An infinite chain with unequal bonds of HgSe, with a cell of 10.9 bohr and model ions

The chain runs along x with period a = 10.9 bohr, and each cell holds Hg at (0, 0, 0) and Se at (0.4, 0, 0), given as (x/a, y, z) with y and z in bohr. The atoms are clamped model ions, with Z = 2, r_c = 1 for Hg, and Z = 6, r_c = 0.85 for Se. They repel as point charges, and attract an electron by −Z[erf(2r/r_c + 2) + erf(2r/r_c − 2)]/2r. Electrons, N = 8 per cell, move in all of three-dimensional space with kinetic energy p²/2 and repulsion 1/r (atomic units). Bound the ground-state energy per cell, e, in the limit of long periodic supercells. Then do the same for a second geometry (zigzag chain), with N = 8. That chain runs along x with period a = 8.2 bohr, and each cell holds Hg at (0, 1.25, 0) and Se at (1/2, −1.25, 0), given as (x/a, y, z) with y and z in bohr.

Bounds are rounded outwards (lower ones down, upper ones up). Gaps, percentages and bounds on energy differences come from the printed numbers.

From below. Replace the repulsion by erf(r/s)/r with s = 1.7, which is smaller and has a positive Fourier transform. Its energy then lies above its tangent at any reference charge (Onsager). Neutralize each ion by Gaussian clouds ∝ exp(−r²/w²), with the charges Hg 1 (w = 2.6) + 1 (w = 3.6); Se 6 (w = 1.6). The electrons become independent, and a cloud of charge q adds q erf(r/√(w² + s²))/r to its ion's potential, which makes it short-ranged:

r | 0.5 | 1 | 2 | 3 | 5
Hg | 0.33 | −0.37 | −0.42 | −0.15 | −0.020
Se | 1.4 | −1.4 | −0.68 | −0.14 | −0.0029

The constants per cell are −N/(s√π) = −2.655 for the electrons' self-energy, −7.658 for the clouds', and 0.351 from the leftover repulsions Σqq′ erfc(d/√(w² + w′² + s²))/d between sites at distance d. They come from these pairs, at unrounded d:

pair | d | number per cell | energy
Hg–Se | 4.360 | 1 | 0.314
Hg–Se | 6.540 | 1 | 0.036
others | – | – | 0.0006

Neumann walls can only lower the levels, so cut space at a centred tube of cross-section 12 × 12. Outside it the potential exceeds −0.0069, so nothing there lies below the Fermi level, −0.154. Each screened ion's potential is negative from the walls on, so adding its mirror images lowers the potential inside and makes it periodic. Those bands are certified with 4487 cosine and plane waves, where a Schur complement for the others costs 0.0044, and on 12 k-points, where concavity in k costs 0.0023. With both allowances they sum to at least −2.309, and the occupied ones, with all but the farthest waves' part of that complement, are:

band | parity | near k = 0 | sampled range | electrons | energy
1 | even in y, even in z | −0.604 | −0.604 to −0.603 | 2 | −1.207
2 | even in y, even in z | −0.229 | −0.247 to −0.229 | 2 | −0.477
3 | even in y, odd in z | −0.157 | −0.157 to −0.154 | 2 | −0.311
4 | odd in y, even in z | −0.157 | −0.157 to −0.154 | 2 | −0.311
The energies total −2.306. Concavity, the farthest waves and rounding take off another 0.003.

From above. Take Bloch orbitals that vanish on the walls (3880 waves, periodic parts frozen around each of 4 k-points). Confining the electric field to the tube can only raise its energy (Thomson), which bounds the electrostatics by an Ewald sum over mirror images, whose cores only repel. The freezing damps exchange at separation r by no more than a factor 1 − (r/24)², and what lies beyond is negative and dropped.

trial state | kinetic | ions and Hartree ≤ | exchange ≤ | e ≤ | time
unpolarized | 3.399 | −11.340 | −2.172 | −10.11 | 4 s

The lower bound depends on the clouds as follows, each with its own s. The sums list the three constants in the order above, and gaps are relative to the trial state's exchange energy.

clouds | s | constants + bands | e ≥ | gap to −10.11, over 2.172 | time
points (w = 0) | 2.4 | −1.881 − 9.403 + 0.028 − 2.191 | −13.45 | 154% | 13 s
Hg 2 (w = 3); Se 6 (w = 1.6) | 1.7 | −2.655 − 7.670 + 0.316 − 2.263 | −12.28 | 100% | 14 s
Hg 1 (w = 2.6) + 1 (w = 3.6); Se 6 (w = 1.6) | 1.7 | −2.655 − 7.658 + 0.351 − 2.309 | −12.28 | 100% | 15 s

At fixed clouds, s trades two losses, measured here in the best trial state: the dropped repulsion erfc(r/s)/r, mirror images included, and the energy of the density's fluctuations about its mean.

s | dropped repulsion | fluctuations | constants + bands | e ≥
0.77 | 0.209 | 3.87 | −5.862 − 9.008 + 0.263 − 0.534 | −15.15
1.2 | 0.502 | 1.95 | −3.761 − 8.429 + 0.295 − 0.995 | −12.89
1.7 | 0.972 | 1.06 | −2.655 − 7.658 + 0.351 − 2.309 | −12.28
2.1 | 1.41 | 0.714 | −2.149 − 7.045 + 0.410 − 3.768 | −12.56
2.5 | 1.87 | 0.505 | −1.805 − 6.471 + 0.481 − 5.278 | −13.08

The walls can also be moved in. The spreads are the electrons' uncertified rms y and z.

tube | potential outside ≥ | e ≥ (Neumann) | spread | e ≤ (Dirichlet) | spread
7 × 7 | −0.16 | −12.58 | 1.44, 1.44 | −9.64 | 1.19, 1.19
10 × 10 | −0.023 | −12.30 | 1.41, 1.41 | −10.07 | 1.37, 1.37
12 × 12 | −0.0069 | −12.28 | 1.38, 1.38 | −10.11 | 1.42, 1.42

So −12.28 ≤ e ≤ −10.11, a gap of 0.271 per electron. Per cell it is 100% of the trial exchange energy and 21% of the upper bound's size. Narrowing the tube to 7 × 7 costs 0.30 below and 0.47 above. At s = 1.7 the two losses make up 44.8% and 48.8% of the gap, and the band sum's allowances 0.3%, which leaves 6.1% for the rest.

The second chain. With s = 1.7 and the clouds Hg 1.1 (w = 2.7) + 0.9 (w = 3.1); Se 3.4 (w = 1.6) + 2.6 (w = 1.7), the pair terms include 0.344 from 2 Hg–Se at 4.802 and 0.004 from 1 Hg–Hg at 8.200. In a tube of 14 × 12, the floor outside is −0.0055 and the bands fill to −0.162:

band | parity | near k = 0 | sampled range | electrons | energy
1 | even in z | −0.622 | −0.622 to −0.617 | 2 | −1.239
2 | even in z | −0.209 | −0.266 to −0.209 | 2 | −0.481
3 | even in z | −0.199 | −0.199 to −0.183 | 2 | −0.381
4 | odd in z | −0.172 | −0.172 to −0.162 | 2 | −0.334
The energies total −2.435. Concavity, the farthest waves and rounding take off another 0.003.

trial state | kinetic | ions and Hartree ≤ | exchange ≤ | e ≤ | time
unpolarized | 3.335 | −11.347 | −2.137 | −10.14 | 2 s

clouds | s | constants + bands | e ≥ | gap to −10.14, over 2.137 | time
points (w = 0) | 2.4 | −1.881 − 9.403 + 0.023 − 2.203 | −13.47 | 156% | 23 s
Hg 2 (w = 2.9); Se 6 (w = 1.7) | 1.7 | −2.655 − 7.406 + 0.362 − 2.619 | −12.32 | 102% | 24 s
Hg 1.1 (w = 2.7) + 0.9 (w = 3.1); Se 3.4 (w = 1.6) + 2.6 (w = 1.7) | 1.7 | −2.655 − 7.565 + 0.348 − 2.438 | −12.31 | 102% | 21 s

s | dropped repulsion | fluctuations | constants + bands | e ≥
0.77 | 0.202 | 3.90 | −5.862 − 8.842 + 0.236 − 0.540 | −15.01
1.2 | 0.488 | 1.98 | −3.761 − 8.298 + 0.277 − 1.037 | −12.82
1.7 | 0.949 | 1.08 | −2.655 − 7.565 + 0.348 − 2.438 | −12.31
2.1 | 1.38 | 0.731 | −2.149 − 6.977 + 0.427 − 3.897 | −12.60
2.5 | 1.85 | 0.520 | −1.805 − 6.422 + 0.522 − 5.413 | −13.12

tube | potential outside ≥ | e ≥ (Neumann) | spread | e ≤ (Dirichlet) | spread
9 × 7 | −0.15 | −12.53 | 1.81, 1.40 | −9.85 | 1.66, 1.22
12 × 10 | −0.020 | −12.33 | 1.75, 1.38 | −10.12 | 1.77, 1.38
14 × 12 | −0.0055 | −12.31 | 1.73, 1.36 | −10.14 | 1.80, 1.42

So −12.31 ≤ e ≤ −10.14, a gap of 0.271 per electron. Per formula unit, the second energy minus the first lies between −2.20 and 2.14, though the upper bounds alone differ by −0.03.